Testing a 2-RDM bound against second-order perturbation theory: 8 electrons in 8 orbitals of vinyl chloride with its H4–C1–C2–Cl dihedral at 92°

Vinyl chloride (C₂H₃Cl, SMILES C=CCl, with its heavy atoms numbered from the left), turned about its C1–C2 bond so that the dihedral H4–C1–C2–Cl is 92° (from 180°). Bond lengths in Å: C1–C2 1.32; C2–Cl 1.72; C1–H5 1.08. We keep 8 electrons in 8 localized RHF/6-31G orbitals, and freeze the other 24. Filled in the mean field: 1 = σ(C1–C2), 2 = σ(C2–Cl), 3 = σ(C1–H5), 4 = π(C1–C2). Empty: 5 = π*(C1–C2), 6 = σ*(C2–Cl), 7 = σ*(C1–H5), 8 = σ*(C1–C2).

H = Σ h_pq E_pq + ½ Σ (pq|rs)(E_pq E_rs − δ_qr E_ps), where E_pq = a_p†a_q + b_p†b_q, and a and b annihilate up and down electrons. Our bounds are for this finite model, defined by these rounded integrals, with h_pq = h_qp, (pq|rs) = (qp|rs) = (rs|pq) and all others zero. Repulsion integrals under 15 were replaced by their mean field. All energies are in millihartree.
h11 = −4234, h22 = −3265, h33 = −3360, h44 = −3203, h55 = −3043, h66 = −2678, h77 = −2473, h88 = −2904, h12 = −126, h13 = −137, h14 = −30, h16 = −45, h17 = −52, h18 = −25, h23 = −25, h24 = −163, h25 = 65, h26 = −458, h28 = 82, h34 = 72, h35 = 25, h36 = 30, h37 = −395, h38 = −137, h45 = −27, h47 = 31, h56 = −63, h57 = −133, h58 = −18, h67 = −60, h68 = 46, h78 = −55
(11|11) = 766, (11|22) = 377, (11|33) = 410, (11|44) = 511, (11|55) = 519, (11|66) = 434, (11|77) = 414, (11|88) = 682, (22|22) = 607, (22|33) = 225, (22|44) = 327, (22|55) = 378, (22|66) = 534, (22|77) = 220, (22|88) = 372, (33|33) = 677, (33|44) = 390, (33|55) = 374, (33|66) = 243, (33|77) = 637, (33|88) = 431, (44|44) = 451, (44|55) = 455, (44|66) = 353, (44|77) = 383, (44|88) = 496, (55|55) = 491, (55|66) = 410, (55|77) = 369, (55|88) = 518, (66|66) = 539, (66|77) = 238, (66|88) = 427, (77|77) = 649, (77|88) = 434, (88|88) = 661
(13|13) = 16, (14|14) = 59, (15|15) = 30, (16|16) = 27, (17|17) = 18, (18|18) = 143, (25|25) = 16, (26|26) = 135, (34|34) = 24, (35|35) = 22, (37|37) = 158, (38|38) = 23, (45|45) = 134, (47|47) = 15, (48|48) = 29, (56|56) = 21, (57|57) = 15, (58|58) = 41, (68|68) = 26, (78|78) = 22
(11|16) = −17, (11|24) = 17, (11|25) = −16, (11|26) = 118, (11|28) = −24, (11|37) = 101, (11|38) = 34, (11|47) = −16, (22|12) = 20, (22|14) = 15, (22|16) = 31, (22|18) = −71, (22|24) = 20, (22|37) = 28, (22|38) = 19, (22|45) = −92, (22|56) = −20, (33|13) = 23, (33|17) = 26, (33|18) = 84, (33|26) = 41, (33|28) = −17, (33|35) = −25, (33|36) = −30, (33|45) = 108, (44|25) = −17, (44|26) = 78, (44|37) = 76, (44|38) = 15, (44|45) = 15, (55|18) = −21, (55|24) = 16, (55|25) = −20, (55|26) = 91, (55|37) = 77, (55|38) = 17, (55|45) = −26, (66|12) = 17, (66|16) = 21, (66|18) = −90, (66|26) = 60, (66|36) = 15, (66|37) = 35, (66|38) = 23, (66|45) = −99, (77|13) = 16, (77|17) = 20, (77|18) = 89, (77|26) = 41, (77|28) = −17, (77|35) = −23, (77|36) = −27, (77|37) = −18, (77|45) = 104, (88|16) = −15, (88|25) = −18, (88|26) = 115, (88|28) = −18, (88|37) = 109, (88|38) = 23, (88|57) = −16
(12|16) = 17, (13|17) = 15, (14|35) = 16, (14|58) = 44, (15|48) = 27, (16|68) = −21, (17|78) = 17, (18|26) = −39, (18|37) = 36, (18|45) = 105, (26|45) = −35, (28|68) = 16, (34|35) = 21, (35|57) = 15, (37|45) = 33, (38|78) = 18

To see why a bound on the energy E of the lowest singlet is loose, we weaken the correlation. Let F = Σ ε_p n_p, where ε is the diagonal of the Fock matrix, and replace H by F + λ(H − F). Does the bound get the energy right to second order in λ, and which conditions make it do so? The variational 2-RDM (two-electron reduced density matrix) lower bound, or bootstrap, is a semidefinite program. Its unknowns are the one- and two-body moments (expectation values), and it minimizes ⟨H⟩ under conditions that the true state meets. The moments that it finds, the minimizer, need not be those of any state. They can be taken real, and averaged over spin rotations. We start with the sum rules ⟨N⟩ = 8, ⟨E_pq N⟩ = 8⟨E_pq⟩ and ⟨S²⟩ = 0, and with ⟨O†O⟩ ≥ 0 for every O that removes two electrons (the P condition), adds two (Q) or moves one (G). At each step we try further conditions, shortlist them by their results, and from that list keep the cheapest that gains at least nine tenths as much as the best, as λ → 0 when we aim at weak coupling and otherwise at λ = 1. But if we aim at weak coupling and some get the second order right, we keep the cheapest of those.

For orbital 1, say, α1 = a1†a1, β1 = b1†b1, α1′ = 1 − α1, n1 = E11, m1 = 2 − n1, S1 is its spin, and z1, s1 and d1 project on zero, single and double occupation. A configuration lists the number of electrons in each orbital. The upper bound comes from a trial state, here the lowest singlet eigenvector, at −16954.934. Its main configurations, with their weights rounded down, are 22220000 89.2%, 22202000 5.6%, 20220200 0.77%, 22020020 0.74%, 12211001 0.66%, 22201100 0.55%. Numbers are computed in floating point unless they are called proved. Proved bounds are rounded outwards. Unproved energies and gains can be off by 1 in their last digit, as we round them so that they add up. Working uses the printed numbers, an expectation value given without working uses the unrounded moments, and a 0 may be a small number rounded.

The ε_p = h_pp + Σ_i [2(pp|ii) − (pi|pi)], summed over filled i, are −947, −800, −673, −379, 207, 288, 644 and 863. The mean-field determinant has ⟨H⟩ = −16861.
Second-order perturbation theory lowers the energy by λ² times the sum over excitations of a squared matrix element divided by the rise in F. That is 134²/1172 ≈ 15.32 for 44→55, 4(27² − 27·105 + 105²)/2396 ≈ 14.89 for 14→58, 158²/2634 ≈ 9.48 for 33→77, 135²/2176 ≈ 8.38 for 22→66, 143²/3620 ≈ 5.65 for 11→88, 4·35²/1674 ≈ 2.93 for 24→56, 4·33²/1903 ≈ 2.29 for 34→57, 4·39²/2898 ≈ 2.10 for 12→68 and 3.48 for the rest, which add up to 64.52.

At λ = 1, ½ and ¼, the lowest singlet's energy less the determinant's, divided by λ², is −93.934, −73.414 and −68.335. The gaps that P, Q and G leave, divided by λ², are 8.798, 3.098 and 2.199. Their limit as λ → 0 comes from another semidefinite program, for the first- and second-order changes in the moments, and is 1.740. It isn't zero, so P, Q and G get even the second-order energy wrong.

Step 1. We aim at weak coupling, and look at λ = ¼, with the lowest eigenvector there as the trial state. We show a few of the moments, rounded, in units of 10⁻⁶. We mostly pick ones that differ a lot from the trial state's, or that a test below depends on.
moment | meaning | trial state | minimizer
z1 | σ(C1–C2) empty | 128 | 183
m2m3 | holes in σ(C2–Cl) times holes in σ(C1–H5) | 1 | 572
m3n6 | holes in σ(C1–H5) times electrons in σ*(C2–Cl) | 1 | 561
m3n7 | holes in σ(C1–H5) times electrons in σ*(C1–H5) | 1170 | 1322
S1·S5 | spin correlation of σ(C1–C2) and π*(C1–C2) | 80 | 140
E43² | a pair from σ(C1–H5) to π(C1–C2) | 271 | 592
E51E84 | electrons from σ(C1–C2) to π*(C1–C2) and from π(C1–C2) to σ*(C1–C2) | 9395 | 6631
Against the trial state, the minimizer changes the terms of H that move no electrons by +0.152. Among the others, it saves most on moving two electrons from σ(C1–C2) and π(C1–C2) to π*(C1–C2) and σ*(C1–C2) (−0.061), then a pair from σ(C1–C2) to σ*(C2–Cl) (−0.059), then a pair from σ(C2–Cl) to π*(C1–C2) (−0.042).
With K = n5 + n6 + n7 + n8 electrons excited, ⟨K(K − 1)⟩/⟨K⟩ would be 1 for double excitations alone. It is 1.00 in the trial state and 1.88 in the minimizer, whose excitations come in larger bunches.

To leading order, a double excitation's probability is the square of its amplitude, the moment that moves two electrons from given filled to given empty spin orbitals. So the sum of those squares, divided by half the number of excited electrons, should be at most 1 to that order. It is 0.999 in the trial state and 1.057 in the minimizer, which gets more amplitude than it pays for in excited electrons.

To find the numbered tests, we scan thousands of simple inequalities at the minimizer, and pick a few that it breaks, favouring short ones with a large estimated gain.

(1) W = S1·S8 − S1·S5 vanishes unless σ(C1–C2) has an unpaired electron. If only orbital 8 has one too, W ≥ −¾, and if only 5 has, W ≥ −¼. If both have, W is 0 in the quartet and ±½√3 in the doublets. So, rounding down, W ≥ −⅞ s1.
⟨⅞ s1 + S1·S8 − S1·S5⟩ = ⅞(391) + (−315) − 140 ≈ −113, which is impossible. The trial state gives 14.1.

Erdahl's T1 condition is ⟨O†O + OO†⟩ ≥ 0 for any sum O of products of three annihilators. The three-body terms cancel.
(2) This tests the amplitude for moving a pair from σ(C1–H5) to π(C1–C2) with the T1 operators u = a3b3a7, v = a1b1a7 and w = a4b4a7, writing (u,v) for ⟨u†v + vu†⟩.
(u,u) = ⟨α3β3α7 + α3′β3′α7′⟩ = ⟨α7 + α3′β3′ − α3′α7 − β3′α7⟩ = 347 + 325 − 345 − 316 = 11
(v,v) = ⟨α1β1α7 + α1′β1′α7′⟩ = ⟨α7 + α1′β1′ − α1′α7 − β1′α7⟩ = 347 + 183 − 87 − 106 = 337
(w,w) = ⟨α4β4α7 + α4′β4′α7′⟩ = ⟨α7 + α4′β4′ − α4′α7 − β4′α7⟩ = 347 + 1072 − 124 − 102 = 1193
(u,v) = ⟨a3†b3†b1a1⟩ = 124
(u,w) = ⟨a4†b4†b3a3⟩ = 296
(v,w) = ⟨a4†b4†b1a1⟩ = 133
For O = 6u − v − w, (O,O) = 36(11) + 337 + 1193 − 12(124) − 12(296) + 2(133) = −2848, which is impossible. The trial state gives 474.

T2 is like T1, but for products of a creator followed by two annihilators. T2′ extends T2 by letting each of its two squares add its own single annihilators, on any of the same orbitals, to O. Braces limit O to some orbitals. Three sets in braces give the orbitals for each of O's three factors. Doublet or quartet limits O to that spin. We can ask that a few orbitals have a positive reduced density matrix, with only the electron numbers and spins that the other orbitals can complete. Its higher moments are new unknowns, shared with any other condition on those orbitals.
A condition's cost is its number of Lagrange multipliers: one for an equation or inequality, and r(r + 1)/2 for each spin block with r rows, which makes 6304 for P, Q and G.
Several candidates are chosen in advance, with each factor on all the filled or all the empty orbitals. They include two blocks of T2′ that we already expect, together, to get the second order right. To search for good orbitals for another condition, we estimate the gains of many choices at the λ that we look at, solve with up to three of the most promising, and list the best at that λ. Other candidates may just take the orbitals of a numbered test. In all we solve with 15 conditions, and list 13.
condition | cost | gap/λ² at 1 | at ½ | at ¼ | as λ → 0
(2) with any coefficients | 6 | 8.798 | 2.754 | 1.746 | 1.313
density matrix of {1,5,8} | 105 | 8.314 | 2.690 | 1.829 | 1.378
quartet T2 on {1,3,4,5,7} | 1275 | 8.035 | 2.566 | 1.764 | 1.384
T1 on {1,2,3,4}{1,2,3,4}{5,6,7,8} | 2380 | 6.952 | 1.594 | 0.946 | 0.766
T2 on {1,2,3,4}†{5,6,7,8}{5,6,7,8} | 2380 | 8.798 | 3.098 | 2.199 | 1.740
T2′ on {1,3,4,5,7,8}†{3,5,7}{3,5,7} | 2382 | 8.272 | 2.616 | 1.802 | 1.421
T2′ on {1,4,5,7,8}†{1,5}{1,4,8} | 2470 | 7.929 | 2.367 | 1.495 | 1.026
T2 on {1,3,4,5,6,7}†{3,4}{1,5,7} | 3294 | 8.131 | 2.620 | 1.837 | 1.455
T2′ on {1,2,3,4}†{5,6,7,8}{5,6,7,8} | 3540 | 7.410 | 2.003 | 1.069 | 0.562
T2′ on {5,6,7,8}†{1,2,3,4}{1,2,3,4} | 3540 | 7.284 | 2.196 | 1.278 | 0.753
T2′ on {1,2,3,4}†{5,6,7,8}{5,6,7,8} plus T2′ on {5,6,7,8}†{1,2,3,4}{1,2,3,4} | 7080 | 6.323 | 1.357 | 0.542 | 0.000
T2 on {1,2,3,4}†{1,2,3,4}{5,6,7,8} | 10336 | 7.451 | 1.969 | 1.286 | 0.939
doublet T1 | 14196 | 3.057 | 0.673 | 0.396 | 0.314
The cheapest that gets the second order right, to these digits, is T2′ on {1,2,3,4}†{5,6,7,8}{5,6,7,8} plus T2′ on {5,6,7,8}†{1,2,3,4}{1,2,3,4}. We keep T2′ on {1,2,3,4}†{5,6,7,8}{5,6,7,8} plus T2′ on {5,6,7,8}†{1,2,3,4}{1,2,3,4}.

Step 2. We aim at full strength, and look at λ = 1. The unit is now 10⁻⁴.
moment | meaning | trial state | minimizer
d8 | σ*(C1–C2) doubly occupied | 29 | 48
m4 | holes in π(C1–C2) | 1552 | 1781
m3n6 | holes in σ(C1–H5) times electrons in σ*(C2–Cl) | 13 | 180
m4n8 | holes in π(C1–C2) times electrons in σ*(C1–C2) | 98 | 168
E65 | an electron from π*(C1–C2) to σ*(C2–Cl) | 369 | 487
Against the trial state, the minimizer changes the terms of H that move no electrons by +17.91. Among the others, it saves most on moving an electron from π*(C1–C2) to σ*(C2–Cl) (−2.43), then an electron from π*(C1–C2) to σ*(C1–H5) (−2.33), then an electron from π(C1–C2) to π*(C1–C2) (−1.75).
⟨K(K − 1)⟩/⟨K⟩ is 1.62, against 1.06 in the trial state.

(3) X = α1′ + α4′ − α8 takes integer values, so X(X − 1) ≥ 0.
⟨½X(X − 1)⟩ = ⟨α8 + α1′α4′ − α1′α8 − α4′α8⟩ = 84 + 20 − 79 − 34 = −9, which is impossible. The trial state gives 1.2.

(4) The spin of σ*(C1–C2) can't pair fully with σ(C1–C2) and π*(C1–C2) at once. They have spin j ≤ 1, and its product with a spin ½ is at least −(j + 1)/2. So S8·(S1 + S5) ≥ −s8.
⟨s8 + S1·S8 + S5·S8⟩ = 74 + (−44) + (−41) = −11, which is impossible. The trial state gives 5.7. Mixing in 11/16.7 ≈ 66% of the trial state would repair it, so alone it can close at most that much of the gap.

We solve with 10 conditions, and list 7.
condition | cost | gap/λ² at 1 | at ½ | at ¼ | as λ → 0
(4) alone | 1 | 6.291 | 1.357 | 0.542 | 0.000
(3) for every choice of orbitals | 56 | 6.280 | 1.335 | 0.530 | 0.000
T1 on {1,2,3,4}{1,2,3,4}{5,6,7,8} | 2380 | 5.460 | 0.917 | 0.321 | 0.000
T1 on {1,3,4,5,7,8} | 2695 | 4.738 | 0.836 | 0.310 | 0.000
doublet T2 on {3,4,5,7}†{2,3,5,7}{4,5,6,7} | 6328 | 5.746 | 1.183 | 0.461 | 0.000
T2′ on {3,4,5,7}†{1,3,4}{3,5,7,8} | 6450 | 5.384 | 1.041 | 0.394 | 0.000
T2 on {5,6,7,8}†{1,2,3,4}{5,6,7,8} | 10336 | 5.665 | 1.021 | 0.391 | 0.000
We keep T1 on {1,3,4,5,7,8}.

Step 3. We aim at full strength, and look at λ = 1.
moment | meaning | trial state | minimizer
m4 | holes in π(C1–C2) | 1552 | 1733
m1n6 | holes in σ(C1–C2) times electrons in σ*(C2–Cl) | 20 | 178
n6n7 | electrons in σ*(C2–Cl) times electrons in σ*(C1–H5) | 12 | 160
E65 | an electron from π*(C1–C2) to σ*(C2–Cl) | 369 | 470
E75 | an electron from π*(C1–C2) to σ*(C1–H5) | 292 | 363
Against the trial state, the minimizer changes the terms of H that move no electrons by +14.72. Among the others, it saves most on moving an electron from π*(C1–C2) to σ*(C2–Cl) (−2.09), then an electron from π*(C1–C2) to σ*(C1–H5) (−1.96), then an electron from σ(C2–Cl) to π(C1–C2) (−1.67).
⟨K(K − 1)⟩/⟨K⟩ is 1.49, against 1.06 in the trial state.

We solve with 7 conditions, and list 5.
condition | cost | gap/λ² at 1 | at ½ | at ¼ | as λ → 0
density matrix of {2,4,5,6} | 945 | 3.935 | 0.639 | 0.224 | 0.000
T1 on {1,2,3,4}{1,2,3,4}{5,6,7,8} | 2380 | 4.405 | 0.664 | 0.236 | 0.000
T1 on {1,2,3,4,5,6,8} | 6958 | 3.061 | 0.411 | 0.135 | 0.000
T1 on {1,2,3,4,8}{1,2,4,6,8}{1,2,4,5,6,7} | 10053 | 3.036 | 0.457 | 0.157 | 0.000
T2 on {5,6,7,8}†{1,2,3,4}{5,6,7,8} | 10336 | 4.481 | 0.719 | 0.267 | 0.000
We keep T1 on {1,2,3,4,5,6,8}.

Step 4. We aim at full strength, and look at λ = 1.
moment | meaning | trial state | minimizer
m2n7 | holes in σ(C2–Cl) times electrons in σ*(C1–H5) | 9 | 139
m3n6 | holes in σ(C1–H5) times electrons in σ*(C2–Cl) | 13 | 149
n6n7 | electrons in σ*(C2–Cl) times electrons in σ*(C1–H5) | 12 | 157
E65 | an electron from π*(C1–C2) to σ*(C2–Cl) | 369 | 437
E75 | an electron from π*(C1–C2) to σ*(C1–H5) | 292 | 356
Against the trial state, the minimizer changes the terms of H that move no electrons by +10.63. Among the others, it saves most on moving an electron from π*(C1–C2) to σ*(C1–H5) (−1.79), then an electron from π*(C1–C2) to σ*(C2–Cl) (−1.37), then a pair from π(C1–C2) to π*(C1–C2) (−1.30).
⟨K(K − 1)⟩/⟨K⟩ is 1.36, against 1.06 in the trial state.

condition | cost | gap/λ² at 1 | at ½ | at ¼ | as λ → 0
T1 on {1,2,3,4}{5,6,7,8}{5,6,7,8} | 2380 | 3.042 | 0.410 | 0.135 | 0.000
T1 on {1,2,3,4}{1,2,3,4}{5,6,7,8} | 2380 | 3.037 | 0.410 | 0.135 | 0.000
T2 on {1,3,4,5,8} | 9150 | 2.966 | 0.399 | 0.126 | 0.000
quartet T2 on {1,3,4,5,6,7,8} | 10878 | 2.444 | 0.338 | 0.104 | 0.000
all of T1 | 15792 | 2.128 | 0.345 | 0.118 | 0.000
We keep all of T1.

At λ = 1 the gap is now 2.128, and the error in the second-order energy has gone from 1.740 to 0.000. Leaving out each addition in turn would lose 0.657, 0.000, 0.000 and 0.933 at λ = 1. For comparison, P, Q and G would leave 2.785 with all of T1 at a cost of 15792, or 0.182 with all of T2′ at a cost of 164856.

For the conditions that we kept, the Lagrange multipliers write H as a constant plus terms with nonnegative expectation values (a sum-of-squares certificate, too long to print). Rounding them and the trial state, checking in exact arithmetic and rounding the result outwards proves −16957.063 ≤ E ≤ −16954.934.
Evaluating the certificate in the trial state shows where the remaining gap is, rounded so as to add up: 0.083 in P, 0.080 in Q, 0.710 in G, 0.227 in T2′ on {1,2,3,4}†{5,6,7,8}{5,6,7,8} plus T2′ on {5,6,7,8}†{1,2,3,4}{1,2,3,4} and 1.028 in all of T1. The other conditions have under 0.001 each.